A particle in a convex hexagon

The vertices are A(0, 0), B(4, 2), C(4, 3), D(3, 4), E(1, 3) and F(0, 1). Bound the lowest eigenvalue λ of the continuum −∇² with hard walls.

Bounds are rounded outwards (lower ones down, upper ones up), and mean energies are rounded up. Gaps and errors come from the printed bounds.

Each side has a linear function d that vanishes on it, and a point's distance from it is d/|∇d|.

side | function | length | value at (5/2, 5/2) | length/distance
AB | d₁ = 2y − x | 2√5 | 5/2 | 4
BC | d₂ = 4 − x | 1 | 3/2 | 2/3
CD | d₃ = 7 − x − y | √2 | 2 | 1
DE | d₄ = x + 5 − 2y | √5 | 5/2 | 2
EF | d₅ = 2x + 1 − y | √5 | 7/2 | 10/7
FA | d₆ = x | 1 | 5/2 | 2/5

The area is S = 8.5, the perimeter P = 12.358, and the last column adds up to Q = 9.4952. As d₁ + d₄ = 5, the inradius is R ≤ 5/(√5 + √5) ≤ 1.119. With j = 2.4048255… the first zero of J₀, the classical inequalities for convex regions give:

name | inequality | bound
Hersch | λ ≥ (π/2R)² | 1.970
Makai | λ ≥ (πP/4S)² | 1.303
Faber–Krahn | λ ≥ πj²/S | 2.137
Pólya–Szegő | λ ≤ j²Q/2S | 3.231
Pólya | λ ≤ (πP/2S)² | 5.216

Next, |∇ψ|² = (1/10)(∂xψ − 3∂yψ)² + (1/10)(3∂xψ + ∂yψ)². The longest chords in these directions are (5/7)×(1, −3) (between E and (12/7, 6/7)) and (4/3)×(3, 1) (between F and (4, 7/3)). On a chord t×v, the squared derivative along v costs at least π²/t², so λ ≥ π²(49/250 + 9/160) ≥ 2.489.

Barta's bound is the infimum of −∇²φ/φ for a positive φ. With φ = d₁^0.9 d₂^0.3 d₃^0.8 d₄^0.7 d₅^0.3 d₆^0.7 that ratio is

0.45/d₁² + 0.21/d₂² + 0.32/d₃² + 1.05/d₄² + 1.05/d₅² + 0.21/d₆² − 0.54/(d₁d₂) + 1.44/(d₁d₃) + 6.3/(d₁d₄) + 2.16/(d₁d₅) + 1.26/(d₁d₆) − 0.48/(d₂d₃) + 0.42/(d₂d₄) + 0.36/(d₂d₅) + 0.42/(d₂d₆) − 1.12/(d₃d₄) + 0.48/(d₃d₅) + 1.12/(d₃d₆) − 1.68/(d₄d₅) − 0.98/(d₄d₆) − 0.84/(d₅d₆).

Exact Bernstein coefficients on 23 triangles show it to be at least 1.79. At (2, 2.5), where d = (3, 2, 2.5, 2, 2.5, 2), it is 1.801. This bound is below Faber–Krahn's.

Crouzeix–Raviart elements prove λ₂ ≥ 4.93, so Temple's bound is mean − variance/(4.93 − mean). The trial states are d₁d₂d₃d₄d₅d₆ times a polynomial. The mean energy and variance below belong to the polynomial that is best for Temple, and Rayleigh's upper bound has its own.

degree | terms | mean | variance | Temple | Rayleigh | gap/Rayleigh | time
0 | 1 | 3.681 | 13.3 | no bound | 3.681 | – | 5 ms
1 | 3 | 2.9442 | 2.35 | 1.760 | 2.905 | 39% | 6 ms
2 | 6 | 2.9034 | 1.904 | 1.963 | 2.838 | 31% | 7 ms
4 | 15 | 2.8424 | 1.337 | 2.201 | 2.801 | 21% | 10 ms
6 | 28 | 2.8354 | 0.950 | 2.381 | 2.793 | 15% | 20 ms
8 | 45 | 2.833 | 0.759 | 2.471 | 2.7905 | 11% | 30 ms

Lehmann–Goerisch with 821 quintic finite-element functions gives 2.788631 ≤ λ ≤ 2.788636. Measured from the latter, Temple's error at degree 8 is about 170 times Rayleigh's. At F, with 153.4°, ψ grows as r^1.17, but these polynomials as r².